Levels of the one-dimensional well e^(−x²) + e^(−2x²), from integrals of the potential

On the whole line, H = −d²/dx² − g v(x), with v = e^(−x²) + e^(−2x²). Write its levels as −κ², with κ₁ > κ₂ > …. Bound κ₁ for g = 0.25, 0.8, 1.7, 3, 6 and 15, using only integrals of v and its derivatives. Relative errors are in brackets.

Bounds are rounded outwards (lower ones down, upper ones up). Percentages come from the printed numbers.

The Faddeev–Zakharov trace identities say that Σκ = I₁ + m₀, Σκ³ = I₃ − 3m₂, Σκ⁵ = I₅ + 5m₄ and Σκ⁷ = I₇ − 7m₆. The I are the Korteweg–de Vries integrals below, and mₙ = −∫₀^∞ kⁿ ln|t(k)| dk/π, where t is the transmission amplitude. Since |t| ≤ 1, the mₙ are moments of a positive measure, and dropping them gives bounds that alternate in direction.

Here v′ = −2x(1 + 2e^(−x²))e^(−x²) and v″ = (4x² − 2)e^(−x²) + (16x² − 4)e^(−2x²). Over the whole line, and enclosed in interval arithmetic,
∫v = √π + √2 √π/2 ≈ 3.025768
∫v² = (3 + 3√2 + 4√3)√π/6 ≈ 4.1861945
∫v³ = (45 + 5√6 + 10√3 + 18√5)√π/30 ≈ 6.783605
∫v⁴ = (1/2 + √6 + √2/4 + 4√5/5 + 4√7/7)√π ≈ 11.704852
∫v′² = (1 + √2/2 + 8√3/9)√π ≈ 5.754639
∫vv′² = (1125 + 200√3 + 200√6 + 576√5)√π/900 ≈ 6.399116
∫v″² = (6 + 3√2/2 + 32√3/9)√π ≈ 25.31015

I₁ = (1/4)∫gv ≈ 0.7564420g
I₃ = (3/16)∫g²v² ≈ 0.7849115g²
I₅ = (5/32)∫(g³v³ − g²v′²/2) ≈ 1.059938g³ − 0.4495812g²
I₇ = (35/256)∫(g⁴v⁴ − 2g³vv′² + g²v″²/5) ≈ 1.600273g⁴ − 1.749758g³ + 0.6920744g²

For g ≤ 1.7 there is exactly one level: I₁ > 0 requires one, a wall at x = 0 removes at most one, and a validated node count finds none on either side of it. So κ₁ lies above I₁ and I₅^(1/5) (if I₅ > 0), and below I₃^(1/3) and I₇^(1/7). Cauchy–Schwarz does better: m₂² ≤ m₀m₄ raises the lower bound, and m₄² ≤ m₂m₆ lowers the upper one. Errors are measured from the middle of the node count's interval.
- g = 0.25: the four integrals are about 0.189111, 0.0490570, −0.0115373 and 0.0221657. So κ₁ is above 0.189 (39%), and below 0.367 (18%) and 0.581 (88%). Cauchy–Schwarz leaves 0.243 (22%) to 0.340 (9.8%), and node counting gives 0.3097 < κ₁ < 0.3098.
- g = 0.8: the four integrals are about 0.605154, 0.502343, 0.254956 and 0.202523. So κ₁ is above 0.605 (22%) and 0.760 (2.0%), and below 0.795 (2.5%) and 0.797 (2.8%). Cauchy–Schwarz leaves 0.7663 (1.2%) to 0.7790 (0.44%), and node counting gives 0.77560 < κ₁ < 0.77561.
- g = 1.7: the four integrals are about 1.28595, 2.26839, 3.90819 and 6.76917. So κ₁ is above 1.285 (2.2%) and 1.31339 (0.021%), and below 1.31394 (0.021%) and 1.31416 (0.038%). Cauchy–Schwarz leaves 1.31340 (0.020%) to 1.313711 (0.0038%), and node counting gives 1.313660 < κ₁ < 1.313661.

With any number of levels, κ₁³ ≤ I₃, κ₁⁷ ≤ I₇ and κ₁² ≥ I₅/I₃. If κ₁³ has to exceed I₃/2, then κ₁⁵ + (I₃ − κ₁³)^(5/3) ≥ I₅ is stronger.
- g = 3: the four integrals are about 2.26933, 7.06420, 24.5721 and 88.6073. So κ₁ is below 1.919 (1.2%) and 1.89763 (0.024%), and above 1.865 (1.7%) and 1.8955 (0.089%). As I₁ exceeds the best upper bound, there are at least two levels. Node counting gives 1.897181 < κ₁ < 1.897182, and numerically κ ≈ 1.897 and 0.5631, whose cubes make up 99% of I₃.
- g = 6: the four integrals are about 4.53865, 28.2568, 212.762 and 1720.92. So κ₁ is below 3.05 (5.4%) and 2.8991 (0.22%), and above 2.74 (5.3%) and 2.89238 (0.011%). As I₁ exceeds the best upper bound, there are at least two levels. Node counting gives 2.892712 < κ₁ < 2.892713, and numerically κ ≈ 2.8927, 1.5924 and 0.10947, whose cubes make up 99.96% of I₃.
- g = 15: the four integrals are about 11.3466, 176.605, 3476.13 and 75264.1. So κ₁ is below 5.62 (15%) and 4.974 (1.7%), and above 4.43 (9.4%). As I₁ exceeds twice the best upper bound, there are at least three levels. Node counting gives 4.8897 < κ₁ < 4.8898, and numerically κ ≈ 4.8898, 3.6180, 2.2730 and 0.79586, whose cubes make up 99.95% of I₃.